Free energy of a lattice gas with plaquette interactions

Each site of the infinite square lattice is empty (0) or occupied (1). Every 2×2 block has Boltzmann weight 1 with one particle or just a pair along x; 2 with three particles; and is otherwise forbidden. Bound κ = lim Z^(1/N), where Z sums these weights on a rectangle of N sites with free boundaries. The free energy per site is −kT ln κ.

Bounds are rounded outwards (lower ones down, upper ones up), and the gaps between them come from the printed numbers.

Let λₙ and μₙ be the growth factors of Z per row on an open strip and on a cylinder, with rows of n sites along x. Building Z column by column instead uses a matrix S that is symmetric, because the weights are mirror symmetric. Rayleigh's principle for S, with half of a strip as trial vector, gives κ^(n−m) ≥ λₙ/λₘ for odd m < n, and tr Sⁿ gives κⁿ ≤ μₙ for even n (Calkin–Wilf).

Each growth factor is the top eigenvalue of a transfer matrix T. Rows equivalent under spatial symmetry form one class, as do those joined by a slash, which continue alike. Entry (i, j) sums the weights of all rows of class j that can follow one of class i. Rows that are forbidden, or that nothing can follow, are left out.

Strip of 1, on 0, 1: T = [1 1; 1 1], so λ₁ = 2.
Strip of 2, on 00, 01, 11: T = [0 2 1; 1 0 2; 1 4 0] has the characteristic factor x³ − 11x − 8, so λ₂ ≈ 3.6334.
Cylinder of 2, joined both ways round, on 00, 01, 11: T = [0 2 1; 1 0 4; 1 8 0] has the characteristic factor x³ − 35x − 16, so μ₂ ≈ 6.1326.
Strip of 3, on 000, 001, 010/101, 011, 111: T = [0 0 2 2 1; 0 1 0 2 2; 1 0 0 0 4; 1 2 0 4 0; 1 4 8 0 0] maps (11, 12, 16, 11, 26) to (80, 86, 115, 79, 187), so 86/12 ≤ λ₃ ≤ 80/11. Numerically, λ₃ ≈ 7.1909.
Cylinder of 3, on 000, 001, 011, 111: T = [0 0 3 1; 0 0 0 4; 1 0 0 0; 1 12 0 0] has the characteristic factor x⁴ − 52x² + 144, so μ₃ ≈ 7.0047.
Strip of 4, on 0000, 0001, 0010, 0011, 0101, 0110, 0111, 1001, 1011, 1111: T = [0 0 0 0 2 1 2 0 2 1; 0 0 1 1 0 0 2 0 2 2; 0 1 0 0 0 0 4 0 0 4; 0 1 0 0 0 4 4 2 0 0; 1 0 0 0 0 0 0 0 0 8; 1 0 0 8 0 0 0 0 0 0; 1 2 4 4 0 0 0 0 8 0; 0 0 0 4 0 0 0 0 0 4; 1 2 0 0 0 0 8 0 0 0; 1 4 8 0 16 0 0 4 0 0] maps (10, 11, 16, 8, 24, 5, 14, 14, 10, 43) to (144, 158, 239, 115, 354, 74, 208, 204, 144, 622), so 158/11 ≤ λ₄ ≤ 239/16. Numerically, λ₄ ≈ 14.612.
Cylinder of 4, on 0000, 0001, 0011, 0101, 0111, 1111: T = [0 0 0 2 4 1; 0 1 0 0 4 4; 0 0 8 0 0 0; 1 0 0 0 0 16; 1 4 0 0 16 0; 1 16 0 32 0 0] has the characteristic factor x⁵ − 17x⁴ − 583x³ + 9719x² + 3392x − 8192, so μ₄ ≈ 24.332.
Cylinder of 6, on 000000, 000001, 000011, 000101, 000111, 001001, 001011, 001111, 010101, 010111, 011011, 011111, 111111: T = [0 0 0 0 0 0 0 0 2 6 3 6 1; 0 0 0 1 1 0 0 0 0 4 0 12 4; 0 0 1 0 0 0 8 8 0 0 0 0 0; 0 1 0 0 0 0 0 0 0 0 0 16 16; 0 1 0 0 8 4 0 0 0 0 16 16 0; 0 0 0 0 8 0 0 0 0 0 0 0 16; 0 0 4 0 0 0 0 16 0 0 0 0 0; 0 0 8 0 0 0 32 16 0 0 0 0 0; 1 0 0 0 0 0 0 0 0 0 0 0 64; 1 4 0 0 0 0 0 0 0 0 0 64 0; 1 0 0 0 32 0 0 0 0 0 0 0 0; 1 12 0 16 16 0 0 0 0 64 0 0 0; 1 24 0 96 0 48 0 0 128 0 0 0 0], so μ₆ ≈ 103.54.

Each eigenvalue lies between a Rayleigh quotient and the largest ratio (Tv)ᵢ/vᵢ of a positive vector (Collatz–Wielandt), and what follows uses those enclosures unrounded, or the exact values. The table skips some odd n, takes the best m, and gives the least gap so far in ln κ over the estimated entropy, Δ ≈ 0.14 per site.
n | m | κ ≥ | κ ≤ | gap/Δ | time
2 | 1 | 1.8167 | 2.4765 | 221% | <0.01 s
3 | 1 | 1.8961 | – | 191% | <0.01 s
4 | 3 | 2.0320 | 2.2210 | 64% | <0.01 s
5 | 3 | 2.0613 | – | 53% | <0.01 s
6 | 5 | 2.1053 | 2.1670 | 21% | <0.01 s
8 | 7 | 2.1234 | 2.1473 | 8.0% | <0.01 s
10 | 9 | 2.1275 | 2.1386 | 3.7% | 0.01 s
12 | 9 | 2.1291 | 2.1345 | 1.8% | 0.04 s
14 | 11 | 2.1296 | 2.1324 | 0.94% | 0.3 s
15 | 13 | 2.1298 | – | 0.87% | 0.2 s
16 | 13 | 2.1297 | 2.1313 | 0.50% | 1 s

Parity matters here: μ₃^(1/3) = 1.913 is below κ. The trial vector may also weight the states 0, 1 along each side of the strip: (1, 3) lifts √(λ₃/λ₁) from 1.8961 to 2.0359, and (1, 2) lifts √(λ₅/λ₃) from 2.0613 to 2.0894. Strips and cylinders with rows along y give 2.117 ≤ κ ≤ 2.137 up to n = 10.

Altogether 2.1298 ≤ κ ≤ 2.1313, so 0.75602 ≤ ln κ ≤ 0.75674. With all weights raised to the powers 1 ∓ 0.1, μ₁₆ gives κ ≤ 2.0073 and κ ≤ 2.2662. As ln κ is convex in that power, chords to κ ≥ 2.1298 bound its slope, the mean log weight per site: 0.592 ≤ ⟨ln w⟩ ≤ 0.621. So the entropy has 0.135 ≤ ln κ − ⟨ln w⟩ ≤ 0.165.